Quantum bond vibrations in an acyclic C₁₃H₁₅ skeleton

In a Su–Schrieffer–Heeger model without Coulomb terms, 13 π electrons in all, each of spin ½, move on 13 carbon atoms, bonded along 1–2–3–4–5–6–7–8–9–10, 6–11–12, 11–13. The one-electron matrix h has −t on each of the 12 bonds, and each t is the coordinate of its own untruncated oscillator, with the potential (t − 1)²/κ and the quantum ω. In units of an unstrained bond's hopping, κ = 1 and ω = 0.1. Enclose the ground energy E, counted from the free oscillators' zero-point energy.

Bounds are rounded outwards (lower ones down, upper ones up), and both terms of a bond's energy are rounded so as to lower it. The tables' gaps come from the printed numbers.

At t = 1, det(x + h) = x(x¹² − 12x¹⁰ + 53x⁸ − 107x⁶ + 98x⁴ − 34x² + 2). The occupied Hückel levels are −2.152, −1.704, −1.567, −1.139, −0.800, −0.270, 0, the last singly, which give −15.264. A Lewis structure that doubles 1–2, 3–4, 5–6, 7–8, 9–10, 11–13, at t = 2, gives E ≤ −6·3 = −18.

At any geometry the electrons' energy is at least −tr|X|, with X = h − μ, and tr|X| ≤ tr(A + XA⁻¹X)/2 for every matrix A > 0. That is quadratic in the t's, so H lies above a set of softened harmonic oscillators. For μ = 0 and a diagonal A, each atom adds −A/2. A bond gains −ct², with c the mean of 1/A on its two atoms, and its ground energy is −c/(1 − κc) + (ω/2)(√(1 − κc) − 1).
A = 2.4, as in McClelland's bound, gives E ≥ −13·1.2 − 12(0.7143 + 0.0119) = −24.3144. Better, take A = 1.9 on the four atoms with one bond, 2.4 on the seven atoms with two bonds and 2.9 on the two atoms with three bonds:
two bonds of type 1–2: c = 215/456, 1 − κc = 241/456, energy −0.8922 − 0.0137
two bonds of type 1–3: c = 240/551, 1 − κc = 311/551, energy −0.7718 − 0.0125
five bonds of type 2–2: c = 5/12, 1 − κc = 7/12, energy −0.7143 − 0.0119
two bonds of type 2–3: c = 265/696, 1 − κc = 431/696, energy −0.6149 − 0.0107
one bond of type 3–3: c = 10/29, 1 − κc = 19/29, energy −0.5264 − 0.0096
So E ≥ −(4·1.9 + 7·2.4 + 2·2.9)/2 − 2·0.9059 − 2·0.7843 − 5·0.7262 − 2·0.6256 − 1·0.536 = −23.8986.

From above, relaxing the bonds to t = 1 + κp, with p the bond order, moves the levels to −3.35, −2.79, −2.59, −1.98, −1.51, −0.76, 0, at an elastic cost of 5.439. From the unrounded levels, that determinant gives E ≤ −20.540, and mixing in states with one phonon and one electron–hole pair gives E ≤ −20.585 (20 ms). The tables give upper minus lower bound relative to the upper bound's gain over Hückel, here 5.321. The choice A = |X|, with μ at the Fermi level, makes the inequality exact at one geometry, but here μ lies on the half-filled level, so |X| is singular. The first two rows are worked above, and the last bound is a separate certificate with a full matrix A.
A | E ≥ | gap
a number | −24.3144 | 70%
by number of bonds | −23.8986 | 62%
optimized (0.1 s) | −21.101 | 9.7%

The optimized A leaves frequencies of 0.06, 0.42, 0.48, 0.52, 0.56, 0.61, 0.65, 0.71, 0.74, 0.77, 0.78, 0.80 times ω. Against the determinant it loses 0.561, 56% of that in the potential's minimum and 44% in zero-point energy, while the phonon admixture gains 0.045. Uncertified:
bonds | relaxed t | mean t in the lower bound
1–2 | 1.93 | 1.91
2–3 | 1.37 | 1.38
3–4 | 1.85 | 1.82
4–5 | 1.42 | 1.44
5–6 | 1.81 | 1.77
6–7 | 1.38 | 1.40
6–11 | 1.29 | 1.29
7–8 | 1.87 | 1.84
8–9 | 1.36 | 1.37
9–10 | 1.93 | 1.92
11–12, 11–13 | 1.67 | 1.66

one change | range of relaxed t | E ≥, optimized A | E ≤ | gap
ω = 0.03 | as above | −20.929 | −20.554 | 7.1%
ω = 0.3 | as above | −21.573 | −20.664 | 17%
ω = 0.5 | as above | −22.019 | −20.733 | 24%
ω = 1 | as above | −23.042 | −20.873 | 39%
κ = 0.1 | 1.04 to 1.09 | −15.868 | −15.784 | 16%
κ = 0.2 | 1.07 to 1.18 | −16.446 | −16.307 | 13%
κ = 0.3 | 1.10 to 1.27 | −17.022 | −16.832 | 12%
κ = 1.2 | 1.33 to 2.13 | −22.288 | −21.682 | 9.4%
κ = 1.5 | 1.39 to 2.43 | −24.086 | −23.347 | 9.1%